A Delsarte–Yudin test of the axes through a cyclic code of length 28 and dimension 7 over GF(2) as a ground state of exp(−r²) on ℝP²⁷

N = 64 undirected axes in ℝ²⁸ act as classical particles. Two at an angle θ have the distance r = sin θ. The energy E sums exp(−r²) over all 2016 pairs, and E₀ is its minimum. The candidate is the axes through the sequences of length 28 over GF(2) that obey the linear recurrence with characteristic polynomial z⁷ + z⁶ + z⁴ + z³ + z² + 1, with each symbol replaced by ±1 and the whole vector normalized.

Bounds are rounded outwards (lower ones down, upper ones up). Unlike other decimals, differences from a bound (also as percentages) use its printed value, and shares of the slack are rounded so that they add up.

Words that differ in w places have the inner product 1 − (1/14)w. The code is linear, and listing it gives each word's partners as 4 at w = 7, 7 at w = 12, 28 at w = 13, 48 at w = 14, 28 at w = 15, 7 at w = 16, 4 at w = 21, 1 at w = 28. Opposite points share an axis, so the counts at ± each inner product are added and halved.

With t = cos²θ, a pair has f(t) = exp(t − 1). The zonal polynomials of ℝP²⁷ are P₁ = (28t − 1)/27, P₂ = (320t² − 60t + 1)/261, P₃ = (13056t³ − 5440t² + 480t − 5)/8091, … Decimals are calculated from unrounded values, and then rounded.
t | partners n | f | P₁ | P₂ | P₃
0 | 24 | 0.3678794 | −1/27 | 1/261 | −5/8091
1/196 | 28 | 0.3697612 | −2/63 | 562/208887 | −0.00033258
1/49 | 7 | 0.3754643 | −1/63 | −73/208887 | 0.00032643
1/4 | 4 | 0.4723666 | 2/9 | 2/87 | −7/2697
So E/N = ½ Σ n f = 11.85007. The candidate's structure factors S_k = 1 + Σ n P_k are S₁ = 0, S₂ = 37504/29841, S₃ = 0.96776, so it's a 1-design. Any configuration's S_k are sums of squares, and for h = Σ c_k P_k,
2E/N = 64c₀ − h(1) + Σ n (f − h) + Σ_(k≥1) c_k S_k.
A bound needs h ≤ f and c₁, c₂, … ≥ 0.

Interpolating f at its own 0, 1/196, 1/196, 1/49, 1/49, 1/4, 1/4 gives Newton coefficients 0.3678794, 0.3688195, 0.1845666, 0.06178464, 0.01548562, 0.003225268, 0.0005531995, and h = 0.381711 + 0.3906116 P₁ + 0.1729358 P₂ + 0.0454214 P₃ + 0.00812114 P₄ + 0.001058892 P₅ + (9.252186×10⁻⁵) P₆. It proves E₀/N ≥ 11.7147, and misses the candidate by (c₂S₂ + c₃S₃ + c₄S₄ + c₅S₅ + c₆S₆)/2 ≈ 0.135.

With S₁ = 0 the 63 partners have the mean t = 1/49, so Jensen's inequality suggests a tangent there. At t = 1/49, f = 0.3754643 and f′ = 0.3754643, so the tangent is h = 0.3812112 + 0.3620549 P₁. The slack f − h = (t − 1/49)² f⁽²⁾(ξ)/2 is nonnegative, like every derivative of f. Hence E₀/N ≥ (64c₀ − h(1))/2 ≈ (64 × 0.3812112 − 0.7432661)/2, and
11.8271 ≤ E₀/N ≤ 11.8501.

These bounds differ by 0.0230, which is 13% of the 0.174 saved over random positions. Of the slack, 4.0% comes from t = 0, 2.7% from t = 1/196 and 93.3% from t = 1/4. The candidate is not a ground state: numerical descent reaches a verified E/N ≤ 11.8275, which is below the candidate's E/N by 0.0226, or 98% of the gap. So 11.8271 ≤ E₀/N ≤ 11.8275.